Critical couplings of the well r e^(−r) + 12r e^(−4r), from Birman–Schwinger traces

In the continuum in three dimensions, H = −∇² − g v(r) (ħ = 1, mass ½), with v(r) = r e^(−r) + 12r e^(−4r). Bound states with ℓ = 0 appear at couplings g₁ < g₂ < …. Bound the first two from the sums Tₙ = Σⱼ gⱼ⁻ⁿ, then repeat for v multiplied by e^(−r) and for v multiplied by r.

Bounds are rounded outwards (lower ones down, upper ones up). Percentages come from the printed numbers.

At zero energy the reduced radial function obeys f″ = −g v f. Starting from f(∞) = 1, it is regular when the Jost function D(g) = f(0) vanishes. In f = Σ(−g)ⁿfₙ, with f₀ = 1, each fₙ₊₁ is v fₙ integrated twice from infinity. With D = Σ(−g)ⁿdₙ:

v f₀ = r e^(−r) + 12r e^(−4r)
f₁ = (2 + r)e^(−r) + (3/8 + 3r/4)e^(−4r)
d₁ = 2 + 3/8 = 19/8 = 2.375
v f₁ = (2r + r²)e^(−2r) + (195r/8 + 51r²/4)e^(−5r) + (9r/2 + 9r²)e^(−8r)
f₂ = (7/8 + r + r²/4)e^(−2r) + (1281/2500 + 1383r/1000 + 51r²/100)e^(−5r) + (63/2048 + 9r/64 + 9r²/64)e^(−8r)
d₂ = 7/8 + 1281/2500 + 63/2048 = 1815247/1280000 ≈ 1.418162
d₃ ≈ 0.3742205, d₄ ≈ 0.05521631, d₅ ≈ 0.005189216

Decimals are shown rounded, and later steps use unrounded values. D is the determinant Π(1 − g/gⱼ) of a positive kernel, so T₁ = d₁, T₂ = d₁T₁ − 2d₂, and so on by Newton's identities:

T₂ = 361/64 − 1815247/640000 = 1794753/640000 ≈ 2.804302
T₃ = 34100307/5120000 − 34489693/10240000 + 2793541327/2488320000 ≈ 4.414744
T₄ ≈ 10.485016 − 3.976953 + 0.888774 − 0.220865 ≈ 7.175972
T₅ ≈ 11.72635

Positivity means Tₙ^(−1/n) < g₁ < Tₙ₋₁/Tₙ. By Bonferroni's inequalities, the first zero of D cut off at order n is a lower bound for odd n and an upper one for even n. A validated node count gives 0.6112127 < g₁ < 0.6112128, and brackets give each printed bound's relative error, from the middle of that interval.

n | Tₙ^(−1/n) | Tₙ₋₁/Tₙ | zero at order n
1 | 0.421 (31%) | none | 0.421 (31%)
2 | 0.597 (2.3%) | 0.847 (39%) | none
3 | 0.6095 (0.28%) | 0.636 (4.1%) | 0.6043 (1.1%)
4 | 0.61098 (0.038%) | 0.6153 (0.67%) | 0.61164 (0.070%)
5 | 0.611177 (0.0058%) | 0.61196 (0.12%) | 0.611195 (0.0029%)

Four traces also define a 2×2 Ritz problem, (T₁ − gT₂)(T₃ − gT₄) = (T₂ − gT₃)², or g² − 7.358687g + 4.136362 = 0. Its roots G₁ ≈ 0.613205 and G₂ ≈ 6.7455 give g₁ ≤ 0.6133, 2.0 times closer than T₃/T₄, and g₂ ≤ 6.75. Taking G₂⁻⁴ ≈ 0.000483 out of T₄ raises that trace's bound from 0.610983 to g₁ ≥ 0.610994, which removes 4.8% of its error. Taking G₁⁻² ≈ 2.6594 out of T₂ gives g₂ ≥ 2.62, which is 16% below the node count's g₂ ≈ 3.1292.

For v multiplied by e^(−r):
v f₀ = r e^(−2r) + 12r e^(−5r)
f₁ = (1/4 + r/4)e^(−2r) + (24/125 + 12r/25)e^(−5r)
d₁ = 1/4 + 24/125 = 221/500 = 0.442
v f₁ = (r/4 + r²/4)e^(−4r) + (399r/125 + 87r²/25)e^(−7r) + (288r/125 + 144r²/25)e^(−10r)
f₂ = (7/512 + r/32 + r²/64)e^(−4r) + (8196/300125 + 4533r/42875 + 87r²/1225)e^(−7r) + (126/15625 + 144r/3125 + 36r²/625)e^(−10r)
d₂ = 7/512 + 8196/300125 + 126/15625 ≈ 0.04904450
d₃ ≈ 0.002390749, d₄ ≈ 0.00006496773
T₂ = 48841/250000 − 942046687/9604000000 ≈ 0.09727501
T₃ ≈ 0.04299555 − 0.02167767 + 0.007172246 ≈ 0.02849013
T₄ ≈ 0.0125926383 − 0.0047708037 + 0.0010567109 − 0.0002598709 ≈ 0.008618675
Then g² − 38.88798g + 117.2627 = 0, so 3.2820 ≤ g₁ ≤ 3.295 and, from T₂, 13.9 ≤ g₂ ≤ 35.6.

For v multiplied by r:
v f₀ = r²e^(−r) + 12r²e^(−4r)
f₁ = (6 + 4r + r²)e^(−r) + (9/32 + 3r/4 + 3r²/4)e^(−4r)
d₁ = 6 + 9/32 = 201/32 = 6.28125
v f₁ = (6r² + 4r³ + r⁴)e^(−2r) + (2313r²/32 + 195r³/4 + 51r⁴/4)e^(−5r) + (27r²/8 + 9r³ + 9r⁴)e^(−8r)
f₂ = (57/8 + 21r/2 + 27r²/4 + 2r³ + r⁴/4)e^(−2r) + (58311/50000 + 102717r/25000 + 119313r²/20000 + 1383r³/500 + 51r⁴/100)e^(−5r) + (513/32768 + 189r/2048 + 243r²/1024 + 9r³/32 + 9r⁴/64)e^(−8r)
d₂ = 57/8 + 58311/50000 + 513/32768 ≈ 8.306876
d₃ ≈ 4.687503, d₄ ≈ 1.461044
T₂ = 40401/1024 − 850624053/51200000 ≈ 22.84035
T₃ ≈ 143.4660 − 52.1776 + 14.0625 ≈ 105.3509
T₄ ≈ 661.7353 − 189.7319 + 29.44338 − 5.844175 ≈ 495.6026
Then g² − 3.199061g + 0.6339425 = 0, so 0.211943 ≤ g₁ ≤ 0.21225 and, from T₂, 1.24 ≤ g₂ ≤ 2.99.

In these two cases node counts give g₁ ≈ 3.2833 and 0.211966, and g₂ ≈ 16.538 and 1.4556, so g₂/g₁ goes from 5.12 to 5.04 and 6.87. Bargmann's 1/T₁ now falls short of g₁ by 31% and 25%, and T₂^(−1/2) by 2.3% and 1.3%.